The Ising ferromagnet in a field on the simple cubic lattice with third neighbours, from its Lee–Yang zeros

The infinite simple cubic lattice with third neighbours has a site at each integer (r₁,r₂,r₃). Bonds join sites that differ by (1,0,0), (0,1,0), (0,0,1), (1,−1,−1), (1,−1,1), (1,1,−1) or (1,1,1). Relative to all spins up, each bond of unlike spins has weight u = e^(−2βJ) = 9/10, and each down spin z = e^(−2βh) = 1/3. Bound p = lim (ln Z)/N per site.

Bounds, including that on the zeros' angle, are rounded outwards (lower ones down, upper ones up). Gaps come from the printed numbers.

By Lee and Yang all zeros lie at z = e^(iθ), so p is the mean of g(x) = ½ ln(4/9 + (1/3)x) over x = 2 − 2cos θ in [0, 4], and g's derivatives alternate in sign. The cluster expansion p = Σ bₖzᵏ gives cₖ = ⟨cos kθ⟩ = −k bₖ, and then ⟨x⟩ = 2 − 2c₁, ⟨x²⟩ = 6 − 8c₁ + 2c₂, and so on.

A cell has one site of coordination 14, seven bonds, no triangles and 69 four-rings. Expanding the density of down spins on Weitz's tree of self-avoiding walks gives:
b₁ = u¹⁴, so c₁ ≈ −0.2288
b₂ = 7u²⁶ − (15/2)u²⁸, so c₂ ≈ −0.1195
b₃ = 91u³⁸ − 196u⁴⁰ + (316/3)u⁴², so c₃ ≈ −0.07386
b₄ = 69u⁴⁸ + 1271u⁵⁰ − (9189/2)u⁵² + 5121u⁵⁴ − (7467/4)u⁵⁶, so c₄ ≈ −0.05073
b₅ = 150u⁵⁸ + 2412u⁶⁰ + 15714u⁶² − 99804u⁶⁴ + 179682u⁶⁶ − 135796u⁶⁸ + (188211/5)u⁷⁰, so c₅ ≈ −0.03415

For k = 0, 1, …, the moments mₖ = ⟨xᵏ⟩ begin 1, then about 2.45754, 7.59108, 25.5764, 90.0086, 325.096. The means of (4 − x)xᵏ begin about 1.54246, 2.23906, 4.78793, 12.2970, 34.9381. These means, and the rules and series below, use the unrounded cₖ.

A Gauss, Radau or Lobatto rule replaces the spectrum by a few weighted nodes with the same moments up to order K, fixing none, one or both ends of x's range as nodes. The others are the roots of a polynomial that is orthogonal under the weight which vanishes at those ends. The rule integrates a Hermite interpolant of g, whose remainder has one sign, so rules with a node at 0 give lower bounds and the others upper bounds.
K = 1: Lobatto gives 0.38562 g(0) + 0.61438 g(4) ≈ −0.1564 + 0.1767, so p ≥ 0.020.
   Gauss gives g(2.4575), so p ≤ 0.117.
K = 2: Radau gives 0.2044 g(0) + 0.7956 g(3.089) ≈ −0.083 + 0.154, so p ≥ 0.071.
   Radau gives 0.6053 g(1.452) + 0.39473 g(4) ≈ −0.0225 + 0.1136, so p ≤ 0.092.
K = 3: Lobatto gives 0.123844 g(0) + 0.5624572 g(2.138368) + 0.3136988 g(4) ≈ −0.0502144 + 0.0410685 + 0.0902455, so p ≥ 0.0810.
   Gauss, from the roots of x² − 4.4606x + 3.3710, gives 0.4103 g(0.9641) + 0.5897 g(3.496) ≈ −0.0547 + 0.1404, so p ≤ 0.0857.

Gaps are relative to the last row's midpoint, p ≈ 0.0840.
K | p ≥ | p ≤ | gap/p
4 | 0.0832 | 0.0845 | 1.5%
5 | 0.08380 | 0.08412 | 0.38%
These rules and 5 exact moments took 2 s. The cluster expansion begins with about 0.0762560 + 0.00664056 + 0.000911859 + 0.000156573 ≈ 0.08396. Over a range of z, until the bounds grow wide, K = 5 gives:
z | p ≥ | p ≤
1/10 | 0.023500 | 0.023501
1/4 | 0.061333 | 0.061392
1/3 | 0.08380 | 0.08412
1/2 | 0.1314 | 0.1345
3/4 | 0.201 | 0.228

The magnetization is M = ⟨(8/9)/(4/9 + (1/3)x)⟩. That function's derivatives have the opposite signs, so the K = 5 rules swap sides and give 0.8125 ≤ M ≤ 0.8161. The lowest node of the upper rule for p, x = 0.541, proves that zeros come within 0.754 radians of z = 1.